20 spin-polarized electrons on Haldane's sphere at 2l = 25 with Coulomb repulsion in graphene's n = 1 level

N = 20 spin-polarized electrons share the 26 orbitals of one Landau level on a sphere, a finite shell with l = 25/2. That is the value 2l = (5/4) N of the conjugate Laughlin ν = 4/5 state. With n_m the number of pairs of angular momentum 2l − m (m odd), and Haldane's pseudopotentials V_m as coefficients,
H = 0.533 n₁ + 0.3248 n₃ + 0.2538 n₅ + 0.2187 n₇ + 0.1972 n₉ + 0.1827 n₁₁ + 0.1724 n₁₃ + 0.1648 n₁₅ + 0.1593 n₁₇ + 0.1553 n₁₉ + 0.1526 n₂₁ + 0.1509 n₂₃ + 0.1502 n₂₅.
These are the rounded values for 1/r (in units of e²/εℓ) in graphene's n = 1 level (equal parts of n = 0 and n = 1), with r the chord in magnetic lengths ℓ and radius √12. There is no neutralizing background. Bound the ground-state energy E.

Bounds are rounded outwards (lower ones down, upper ones up), and the certificate's constant down. Gaps come from the printed numbers, and the shares of the excess are rounded to sum to 100%.

The 13 numbers n_m ≥ 0 sum to 190. Spread evenly over the pair states they give 50.167, the mean energy of all 230,230 states. The occupations 01111111111000011111111110 of the L_z orbitals give E ≤ 49.533. An unrestricted determinant (0.1 s) gives E ≤ 49.383. The best vector in 5,444 occupation states (2 s) gives E ≤ 49.309. Gaps to the best upper bound are given as shares of the 0.858 gained below that mean.

Minimizing ⟨H⟩ over mean n_m, under conditions that every state obeys, bounds E from below. The rank-k density multipole has the square G_k = 20 + 2 Σ R_k(m) n_m ≥ 0, where the 6j symbol in R_k(m) = 26(−1)^m{25/2 25/2 25−m; 25/2 25/2 k} makes it a polynomial in x = (25 − m)(26 − m)/337.5 − 1: R₁ = x, R₂ = (675 x² + 2 x − 225)/448. The six holes form h_m = n_m − (7/13) w_m ≥ 0 pairs in a channel of w_m states, so n₁ ≥ 343/13, n₃ ≥ 315/13, n₅ ≥ 287/13 and so on.
With G₁ alone, the minimum 40.253 has n₇ = 907/7 and n₉ = 423/7, where R₁ ≈ 0.013, −0.194 and G₁ = 0. Dually, with rounded multipliers, every V_m ≥ 0.2173 + 0.1037 R₁, and Σ R_k n_m ≥ −10, so E ≥ 190·0.2173 − 10·0.1037 ≥ 40.250.
With G₁ and G₂ alone, the minimum 43.878 has n₃ ≈ 7.14, n₅ ≈ 136.05 and n₂₅ = 515/11, where R₂ ≈ −0.124, −0.411, 1.000 and G₁ = G₂ = 0. Dually, again with rounded multipliers, every V_m ≥ 0.2450 + 0.1813 R₁ + 0.0865 R₂, so E ≥ 190·0.2450 − 10·0.2678 ≥ 43.872.
With G₁, …, G₃ alone, the minimum 46.562 has n₃ ≈ 88.23, n₅ ≈ 8.52, n₁₃ ≈ 49.32 and n₁₅ ≈ 43.93, where R₃ ≈ −0.442, −0.340, 0.423, 0.252 and G₁ = G₂ = G₃ = 0.
With G₁, …, G₄ alone, the minimum 48.101 has n₁ ≈ 12.70, n₃ ≈ 67.21, n₉ ≈ 1.81, n₁₁ ≈ 88.72 and n₂₅ ≈ 19.56, where R₄ ≈ −0.277, −0.315, 0.253, −0.060, 1.000 and G₁ = G₂ = G₃ = G₄ = 0.
Each row gives the bound, and the multipole that its minimum violates most, both from unrounded n_m.
conditions | E ≥ | gap | worst multipole | time
G_k, k ≤ 1 | 40.253 | 1055% | G₂ = −164 | <1 ms
G_k, k ≤ 2 | 43.878 | 633% | G₃ = −172 | <1 ms
G_k, k ≤ 3 | 46.562 | 320% | G₄ = −104 | <1 ms
G_k, k ≤ 4 | 48.101 | 141% | G₁₁ = −97 | 1 ms
G_k, k ≤ 5 | 48.587 | 84% | G₉ = −53 | 2 ms
G_k, k ≤ 6 | 48.626 | 80% | G₉ = −62 | 2 ms
G_k, k ≤ 8 | 48.626 | 80% | G₉ = −62 | 2 ms
G_k, k ≤ 10 | 48.638 | 78% | G₁₁ = −45 | 3 ms
G_k, k ≤ 12 | 48.709 | 70% | G₁₃ = −16 | 5 ms
G_k, k ≤ 16 | 48.747 | 66% | G₁₇ = −4.1 | 7 ms
G_k, k ≤ 20 | 48.747 | 66% | G₂₂ = −1.6 | 9 ms
G_k, k ≤ 25 | 48.752 | 65% | all ≥ 0 | 10 ms
all G_k, holes | 49.266 | 5.0% | all ≥ 0 | 10 ms
Onsager's choice, subtracting the potential's own multipole expansion, gives 48.682 (gap 73%).

A rounded certificate for the full linear program subtracts
0.06415 G₁ + 0.02012 G₂ + 0.00095 G₁₁ + 0.00168 G₁₆ + 0.00121 G₁₇ + 0.17747 h₁ + 0.02722 h₃ + 0.00351 h₁₁ + 0.00563 h₁₃ + 0.00373 h₁₅ + 0.00467 h₁₇ + 0.00237 h₁₉
from H, leaving the constant 3.811953 and pair energies ≥ 0.239220. So E ≥ 190·0.239220 + 3.811953 ≥ 49.263. The best trial state's excess of 0.046 over that sits, by unrounded values, in G₂ (24%), G₁₁ (14%), G₁₆ (12%), h₁₁ (9%), G₁₇ (9%) and h₁₃ (7%), with the other 25% in smaller terms. The unrounded certificate, which isn't printed, proves the stronger 49.266.

For cubic O, O†O + OO† has no three-body part, so it constrains the n_m too. Its positivity for O = a†a†a† (T1: 33 blocks up to 4×4, 60 ms) leaves the bound as it is. Adding O = a†a†a (T2: 37 blocks up to 13×13, 0.2 s) gives 49.296 (gap 1.5%). In all, 49.296 ≤ E ≤ 49.309, with the lower bound from the run with T2, whose own certificate isn't printed.

The mean n_m for m ≤ 19 at each optimum, and the structure factor from all the unrounded n_m (uncertified):
m | x | spread evenly | linear program | + T1, T2 | best trial
1 | 0.78 | 28.65 | 26.38 | 26.38 | 26.38
3 | 0.50 | 26.31 | 24.23 | 24.23 | 24.33
5 | 0.24 | 23.97 | 22.27 | 25.27 | 25.82
7 | 0.01 | 21.63 | 30.78 | 24.91 | 23.86
9 | −0.19 | 19.29 | 18.65 | 20.24 | 20.08
11 | −0.38 | 16.95 | 15.62 | 16.63 | 16.73
13 | −0.54 | 14.62 | 13.46 | 13.71 | 14.03
15 | −0.67 | 12.28 | 11.31 | 11.31 | 11.73
17 | −0.79 | 9.94 | 9.15 | 9.53 | 9.64
19 | −0.88 | 7.60 | 7.00 | 7.69 | 7.67
G_k/20 for k = 1, …, 12, linear program: 0, 0, 0.01, 1.00, 0.10, 0.16, 0.03, 0.75, 0.31, 0.20, 0, 0.44.
+ T1, T2: 0.00, 0.02, 0.11, 0.71, 0.26, 0.20, 0.23, 0.34, 0.34, 0.31, 0.30, 0.32.
Best trial: 0.00, 0.03, 0.15, 0.62, 0.31, 0.24, 0.21, 0.31, 0.33, 0.34, 0.33, 0.30.

Adding ⟨H⟩ ≤ 49.309 and extremizing each quantity proves that every ground state has 26.38 ≤ ⟨n₁⟩ ≤ 26.46, 24.23 ≤ ⟨n₃⟩ ≤ 24.72, 8.63 ≤ ⟨G₄⟩ ≤ 15.89 and G₁ ≤ 0.192. As L(L + 1) = 168.75 G₁, its angular momentum is L ≤ 5, out of a possible 60.